Cutting the cation of 1,3,5-trimethylenebenzene into fragments: lower bounds in the Hubbard model

The neutral parent is C₉H₉, with the SMILES [CH2]c1cc([CH2])cc([CH2])c1. Its nine carbons, numbered in that order, have one π orbital each, and the nine bonds are 1–2–3–4–5, 6–7–8, 2–9, 4–6 and 7–9. The Hamiltonian is H = −t Σ hᵢⱼ + U Σ nᵢ↑nᵢ↓, where hᵢⱼ = Σσ (c†ᵢσ cⱼσ + h.c.) hops along a bond. Here t = 1 and U = 4, so energies are in units of t.

We bound E₀, the lowest energy of this finite lattice model with eight π electrons, using interacting pieces of at most six atoms.

Bounds are rounded outwards (lower ones down, upper ones up), unless marked “about”. Gaps and percentages come from the printed numbers.

From above, the best determinant found, with Sᶻ = 1, gives −4.929 and a Lanczos vector of spin 0 over 15,876 determinants gives E₀ ≤ −5.916, with a hopping energy of −8.34. For a lower bound, put xᵢ = nᵢ − 1 and qᵢ = xᵢ²/2. Since Σxᵢ = −1, the on-site terms equal 4Σqᵢ − 2, and any multiple μ(Σxᵢ + 1) can be subtracted. If H is cut into pieces, E₀ is at least the sum of their lowest eigenvalues, each taken over all electron numbers N and spins S (Anderson's bound).

Start with the stars (an atom and its neighbours). A piece that lies inside a larger one is dropped. Each term is shared equally among those of the six pieces that contain it. Here μ = −1.2, which leaves a constant of −0.8. Like pieces share a row.

piece | how many | N, S | energy ≥
−h₁₂ − 0.5(h₂₃ + h₂₉) + 4q₁ + (4/3)(q₂ + q₃ + q₉) + 1.2x₁ + 0.4(x₂ + x₃ + x₉) | 3 | 4, 1 | −1.445
−0.5(h₂₃ + h₃₄) + (4/3)(q₂ + q₃ + q₄) + 0.4(x₂ + x₃ + x₄) | 3 | 2, 0 | −0.817

So E₀ ≥ −0.8 − 3×1.445 − 3×0.817 = −7.586. The pieces' ground states disagree: ⟨h₂₃⟩ is 0.75 in {1, 2, 3, 9} but 1.29 in {2, 3, 4} (the symmetry-averaged trial state has 0.93), and ⟨q₃⟩ is 0.047 in {1, 2, 3, 9} but 0.203 in {2, 3, 4} (the trial state has 0.139). Moving a little of a term to the piece where it contributes the higher energy raises the sum.

The next table tunes the shares, then adds a free-electron piece that spans the whole graph (its minimum is −Σ|one-electron levels|), and then lets overlapping pieces trade terms Sᵢ·Sⱼ, xᵢxⱼ and longer hops that cancel in the sum. Each entry has its own tuned μ. A linking piece is a bond that those rings miss, with its neighbours if that makes at most six.

pieces | how many | atoms in each | equal | tuned | free piece | trades | gap/hopping energy | seconds
bonds | 9 | 2 | −11.436 | −11.419 | −8.911 | −8.911 | 36% | 0.2
stars | 6 | 3–4 | −7.569 | −6.562 | −6.562 | −6.529 | 7.4% | 0.6
connected triples | 12 | 3 | −8.293 | −8.038 | −7.862 | −7.644 | 21% | 0.6
hexagons with linking pieces | 4 | 4–6 | −6.894 | −6.488 | −6.488 | −6.364 | 5.4% | 4.0
connected sets of four | 15 | 4 | −8.099 | −6.562 | −6.562 | −6.516 | 7.2% | 1.2
bonds with all their neighbours | 6 | 5 | −7.231 | −6.392 | −6.392 | −6.368 | 5.4% | 1.1

For the hexagons with linking pieces, the three steps remove 42%, 0% and 13% of the equal shares' gap. Without the free piece, the tuned bonds do worse than simply dropping U, which gives about −10.13.

Here is a whole certificate on the bonds with all their neighbours, with the shares from the column “tuned” rounded. Here μ = −1.16, which leaves a constant of −0.84. Copies are images under the symmetries of H. A piece's slack is its mean in the symmetry-averaged trial state less its bound.

piece | copies | N, S | energy ≥ | slack
−0.5h₁₂ − 0.49h₂₃ − 0.4h₂₉ − 0.11h₃₄ + 2q₁ + 1.87q₂ + 1.28q₃ + 0.13q₄ + 0.72q₉ + 0.58x₁ + 0.53x₂ + 0.35x₃ + 0.05x₄ + 0.23x₉ | 6 | 4, 1 | −0.926 | 0.080

So E₀ ≥ −0.84 − 6×0.926 = −6.396. The best entry in the table of all the cuts gives −6.364 ≤ E₀ ≤ −5.916.